Second-order bounds on the occupation of 14a′ in HSCl

HSCl lies in the yz plane, with z pointing from S to Cl and H on the +y side. It has S–H = 1.36 Å, S–Cl = 2.09 Å and ∠HSCl = 95°. Ĥ is the Coulomb Hamiltonian of 8 electrons (26 more are frozen) in 8 orbitals: 12a′² 3a″² 13a′² 4a″² of Hartree–Fock (RHF) in cc-pVDZ, and the span of their 4 most occupied MP2 natural virtuals. Its rounded integrals define a finite-basis problem, not the continuum one. Energies are in Eh, with totals counted from E(RHF) = −857.599 Eh. The Fock levels are 12a′ −0.526 (55% on Cl), 3a″ −0.512 (74% on Cl), 13a′ −0.457 (77% on Cl), 4a″ −0.384 (72% on S), 14a′ 0.169 (60% on S), 5a″ 0.710, 15a′ 0.907 and 6a″ 0.975. Percentages are uncertified weights of orbitals on atoms and, below, of vectors in excitations i → a of the RHF determinant (only the largest are listed).

ψ is the lowest of 900 ¹A′ states (in Cs), and A is the occupation of 14a′, the number of electrons in that orbital. Operators are projected on these states. Enclose ⟨A⟩ in ψ with a width quadratic in the error of the trial states φ: configuration interaction truncated by excitation rank. A sharp floor under the second level may be used. Bounds are rounded outwards. Widths are taken from the printed bounds; other table entries, intermediate steps and diagnostics use unrounded values.

As exceptions, shares of the width and ratios quoted in the text come from the printed numbers. The bound s on the sine of φ's angle to ψ is rounded up.

The one-electron matrix of A has the rounded eigenvalues 0 (×7), 1. Filling the unrounded ones from either end with 4 pairs gives A₋ = 0 ≤ A ≤ A₊ = 2. The second ¹A′ level (90% 13a′ → 14a′), rounded down, is β = 0.260. A verified Cholesky factorization of Ĥ − β plus a rank-one term proves that only ψ lies below it (this step needs the whole matrix, and is not timed below). Let E and a be the means in φ, r = (Ĥ − E)φ, σ = ‖r‖ and f = (A − a)φ. By Temple and Eckart, the sine of φ's angle to ψ is at most s = σ/√(σ² + (β − E)²).

For x ⊥ φ, subtracting [Ĥ, |x⟩⟨φ| − |φ⟩⟨x|] from A leaves ⟨A⟩ unchanged since ψ is an eigenstate (the hypervirial theorem). In φ, the mean becomes a′ = a − 2⟨r, x⟩ and the spread ρ = ‖f − Kx‖, where K is Ĥ − E projected off φ. Splitting ψ along and across φ then puts ⟨A⟩ between a′ ∓ 2sρ + s²(A∓ − a′ ∓ 2σ‖x‖), and solving Kx ≈ f removes the term linear in s.

CISDTQ5 has E = −0.0509 and σ = 0.004724, so s = 0.004724/√(0.004724² + 0.3109²) ≈ 0.0152. It has a = 0.031520, ‖f‖ = 0.2350 and ⟨r, f⟩ = 0. On f, K has mean 0.96616 and root mean square 1.0051, so the best multiple is x = (0.96616/1.0051²) f = 0.956 f, with ρ = 0.2350×√(1 − (0.96616/1.0051)²) ≈ 0.0648. With x minimizing ρ among m vectors f, Kf, …:
m | ms | ρ | ‖x‖ | a′ | 2sρ | lower | upper
0 | – | 0.235 | 0 | 0.031520 | 0.00714 | 0.024 | 0.040
1 | 2 | 0.0648 | 0.225 | 0.031520 | 0.00197 | 0.0295 | 0.0340
2 | 5 | 0.0280 | 0.256 | 0.031560 | 0.000851 | 0.0307 | 0.0329
4 | 7 | 0.0115 | 0.266 | 0.031530 | 0.000350 | 0.0311 | 0.0324
8 | 9 | 0.00216 | 0.271 | 0.031532 | 6.57×10⁻⁵ | 0.03145 | 0.03206
16 | 14 | 8.30×10⁻⁵ | 0.272 | 0.031532 | 2.52×10⁻⁶ | 0.03152 | 0.03199

At m = 16 the bounds are 0.031532 − 2.52×10⁻⁶ − 0.000231×(0.032 + 0.0026) and 0.031532 + 2.52×10⁻⁶ + 0.000231×(1.968 + 0.0026). The two terms in ρ are then 1.1% of the width, against 89% at m = 0. The last x is 56% 12a′² → 14a′², 19% 4a″² → 14a′² and 11% 12a′ 13a′ → 14a′², and its largest contributions to a′ − a are 2.5×10⁻⁶ (12a′² 3a″² 13a′² → 14a′² 15a′² 6a″²), 2.0×10⁻⁶ (12a′² 3a″ 13a′² 4a″ → 14a′² 15a′² 6a″²) and 1.5×10⁻⁶ (12a′² 3a″ 13a′ 4a″² → 14a′² 5a″² 15a′ 6a″).

Diagonalization gives 0.0315339, from which these errors are counted. Each row uses the first m within 15% of its best width, and the last column divides its width by 0.0315, the distance from RHF's 0 to the uncertified true 0.0315 (A₋ or A₊ marks a bound no better than that):
φ | dimension | σ | s | error of a | of the last a′ | width at m = 0 | m used | lower | upper | relative width
RHF | 1 | 0.307 | 0.764 | −0.032 | −0.032 | 1.2 | 0 | A₋ | 1.2 | 38
CISD | 81 | 0.0600 | 0.191 | −0.0024 | −0.00053 | 0.19 | 4 | 0.024 | 0.108 | 2.7
CISDT | 289 | 0.0565 | 0.180 | −0.0021 | −0.00043 | 0.18 | 4 | 0.024 | 0.100 | 2.4
CISDTQ | 611 | 0.00598 | 0.0193 | −2.2×10⁻⁵ | −2.6×10⁻⁶ | 0.020 | 16 | 0.03151 | 0.03227 | 0.024
CISDTQ5 | 819 | 0.00472 | 0.0152 | −1.4×10⁻⁵ | −1.5×10⁻⁶ | 0.016 | 16 | 0.03152 | 0.03199 | 0.015
CISDTQ56 | 891 | 0.000288 | 0.000927 | −3.6×10⁻⁸ | <10⁻⁸ | 0.00089 | 16 | 0.0315337 | 0.0315357 | 6.3×10⁻⁵

For RHF the commutator gains less than 15%. From CISD to CISDTQ56, s falls 210-fold, the plain width 210-fold and the corrected one 42000-fold. The largest changes of occupation from RHF are 12a′ −0.028, 13a′ −0.012, 4a″ −0.013, 14a′ +0.032 and 15a′ +0.011 (uncertified).

Changing S–Cl from 2.09 Å, with new orbitals, CISDTQ56 gives:
S–Cl | RHF | range | s | m | ρ | a′ | lower | upper
2.40 Å | 0 | [0, 2] | 0.0015 | 32 | 5.1×10⁻⁷ | 0.0818680 | 0.0818678 | 0.0818720
2.80 Å | 0 | [0, 2] | 0.0024 | 32 | 2.4×10⁻⁵ | 0.216443 | 0.216441 | 0.216453
3.30 Å | 0 | [0, 2] | 0.0063 | 32 | 0.00062 | 0.478601 | 0.478574 | 0.478669

So ⟨A⟩ rises at each step from 2.09 Å to 3.30 Å.